A quantum dot of 16 unit cubes in three layers

Layer 1:
· · · ·
· A · ·
B C · ·

Layer 2:
· D E ·
F G H I
J K L M

Layer 3:
· · · ·
· · · ·
N O P ·

Layers are stacked along z, with x to the right and y up the page. Bound the lowest eigenvalue λ of the continuum −∇² in the union of A to P, with ψ = 0 on its surface. Is the seven-point finite-difference eigenvalue a bound here?

Bounds are rounded outwards (lower ones down, upper ones up). Gaps come from the printed bounds.

Enlarging the dot lowers λ, so the enclosing 4×3×3 box gives λ ≥ π²(1/16 + 1/9 + 1/9) ≥ 2.810. The ball of the same volume 16, with a radius just under 1.5632, lies lower too (Faber–Krahn), so λ ≥ π²/1.5632² ≥ 4.038. Along a wall-to-wall chord of length ℓ, the kinetic energy is at least π²/ℓ² per unit probability. Summed over the axis-parallel chords through a point, 1/ℓ² is 1/16 + 1/9 + 1/9 = 41/144 in K; 1/16 + 1/9 + 1/4 = 61/144 in G, J and L; 1/9 + 1/4 + 1/4 = 11/18 in C; 1/16 + 1/9 + 1 = 169/144 in H; 1/9 + 1/9 + 1 = 11/9 in N and O; 1/16 + 1/4 + 1 = 21/16 in F, I and M; and no less in A, B, D, E and P. So λ ≥ 41π²/144 ≥ 2.810.

A plane section, which costs at least its own lowest level (certified separately), can replace two of the chords. Each cube then pays for its section and for the chord normal to it.

normal | sections and their lower bounds | a cheapest cube | λ ≥
x | ACDGKO 4.47; BFJN 8.10; EHLP 9.35; IM 12.33 | G: 4.47 + π²/16 | 5.08
y | BCJKLMNOP 2.69; AFGHI 8.03; DE 12.33 | K: 2.69 + π²/9 | 3.78
z | DEFGHIJKLM 2.28; ABC 9.58; NOP 10.96 | J: 2.28 + π²/9 | 3.37

The inscribed 4×2×1 box FGHIJKLM gives λ ≤ 21π²/16 ≤ 12.96. A better trial state mixes the normalized ground states of four boxes, each extended by zero: u₁ on FGHIJKLM (4×2×1, level 12.96), u₂ on BCJKNO (2×1×3, level 13.44), u₃ on JKLNOP (3×1×2, level 13.44) and u₄ on ACGK (1×2×2, level 14.81). Where they overlap, (∫uᵢuⱼ, ∫∇uᵢ·∇uⱼ) is (0.258, 1.08) for u₁u₂; (0.321, 1.79) for u₁u₃; (0.347, 1.94) for u₁u₄; (0.656, 7.92) for u₂u₃; (0.291, 1.77) for u₂u₄; (0.136, 0.151) for u₃u₄. These are rounded to the safe side, and ψ = 10u₁ + 5u₂ + 5u₃ + 6u₄ has ∫ψ² ≥ 343.96 and ∫|∇ψ|² ≤ 3532.22, so λ ≤ 10.27.

Hersch's method gives each shared face its own number p, and adds p∫ψ² over that face to the energy on one side and −p∫ψ² on the other, which changes nothing in total. Each cube then separates into intervals with these Robin coefficients at their ends (∞ at walls), and λ is at least the lowest cube's level. The table gives each interval's two coefficients and its ground state, with rounded constants and coordinates measured within the cube, and adds up the exact levels, each rounded down.

cube | x ends: ground state | y | z | level ≥
A | (∞, ∞): sin(πx) | (−0.5, ∞): sin(1.17(1−y)) | (∞, −2): sinh(1.92z) | 9.86 + 1.35 − 3.67 = 7.54
B | (∞, −1.5): sinh(1.29x) | (∞, ∞): sin(πy) | (∞, −1.2): sinh(0.790z) | −1.66 + 9.86 − 0.63 = 7.57
C | (1.5, ∞): sin(2.17(1−x)) | (∞, 0.5): sin(1.84y) | (∞, −1.1): sinh(0.553z) | 4.72 + 3.37 − 0.31 = 7.78
D | (∞, 1): sin(2.03x) | (−2.5, ∞): sinh(2.46(1−y)) | (∞, ∞): sin(πz) | 4.11 − 6.08 + 9.86 = 7.89
E | (−1, ∞): (1−x) | (−1.6, ∞): sinh(1.43(1−y)) | (∞, ∞): sin(πz) | −2.04 + 9.86 = 7.82
F | (∞, −1.5): sinh(1.29x) | (−1.2, ∞): sinh(0.790(1−y)) | (∞, ∞): sin(πz) | −1.66 − 0.63 + 9.86 = 7.57
G | (1.5, 1.4): cos(1.52x − 0.78) | (−0.7, 2.5): sin(0.177(1−y) + 0.071) | (2, ∞): sin(2.29(1−z)) | 2.31 + 0.03 + 5.23 = 7.57
H | (−1.4, 2.1): sinh(1.36(1−x) + 0.77) | (−0.7, 1.6): sinh(0.412(1−y) + 0.26) | (∞, ∞): sin(πz) | −1.86 − 0.17 + 9.86 = 7.83
I | (−2.1, ∞): sinh(2.03(1−x)) | (−0.3, ∞): sin(1.35(1−y)) | (∞, ∞): sin(πz) | −4.12 + 1.82 + 9.86 = 7.56
J | (∞, −0.7): sin(0.921x) | (∞, 1.2): sin(2.09y) | (1.2, 1.9): cos(1.55z − 0.66) | 0.84 + 4.37 + 2.39 = 7.60
K | (0.7, 1.2): cos(1.26x − 0.51) | (∞, 0.7): sin(1.92y) | (1.1, 1.9): cos(1.52z − 0.63) | 1.59 + 3.68 + 2.31 = 7.58
L | (−1.2, 2.3): sinh(1.11(1−x) + 0.53) | (∞, 0.7): sin(1.92y) | (∞, 2): sin(2.29z) | −1.24 + 3.68 + 5.23 = 7.67
M | (−2.3, ∞): sinh(2.25(1−x)) | (∞, 0.3): sin(1.74y) | (∞, ∞): sin(πz) | −5.06 + 3.03 + 9.86 = 7.83
N | (∞, −0.6): sin(1.05x) | (∞, ∞): sin(πy) | (−1.9, ∞): sinh(1.80(1−z)) | 1.10 + 9.86 − 3.24 = 7.72
O | (0.6, 0.5): cos(1.00x − 0.54) | (∞, ∞): sin(πy) | (−1.9, ∞): sinh(1.80(1−z)) | 1.00 + 9.86 − 3.24 = 7.62
P | (−0.5, ∞): sin(1.17(1−x)) | (∞, ∞): sin(πy) | (−2, ∞): sinh(1.92(1−z)) | 1.35 + 9.86 − 3.67 = 7.54

Hence λ ≥ 7.54, set by A and P, which beats the planes' 5.08. Subdividing tightens this. Each row below uses the optimal p on its grid for the lower bound, and Rayleigh–Ritz with piecewise triquadratic functions for the upper one. Graded parts grow as 1:3:5 from both ends.

parts per side | numbers p | functions | lower | upper | gap/upper | time
1 | 23 | 47 | 7.63 | 8.85 | 14% | 7 ms
2 equal | 284 | 663 | 7.86 | 8.66 | 9.2% | 30 ms
4 equal | 2672 | 6671 | 8.17 | 8.57 | 4.7% | 0.4 s
4 graded | 2672 | 6671 | 8.28 | 8.55 | 3.2% | 0.5 s
6 graded | 9468 | 24167 | 8.39 | 8.53 | 1.6% | 4.4 s

On a box, the seven-point Laplacian always underestimates λ. On this region it gives, in floating point:

spacing | inner points | eigenvalue | verdict
1/2 | 47 | 8.83 | too high
1/3 | 236 | 8.89 | too high
1/4 | 663 | 8.83 | too high
1/6 | 2615 | 8.74 | too high
1/8 | 6671 | 8.68 | too high

So it is not a lower bound here.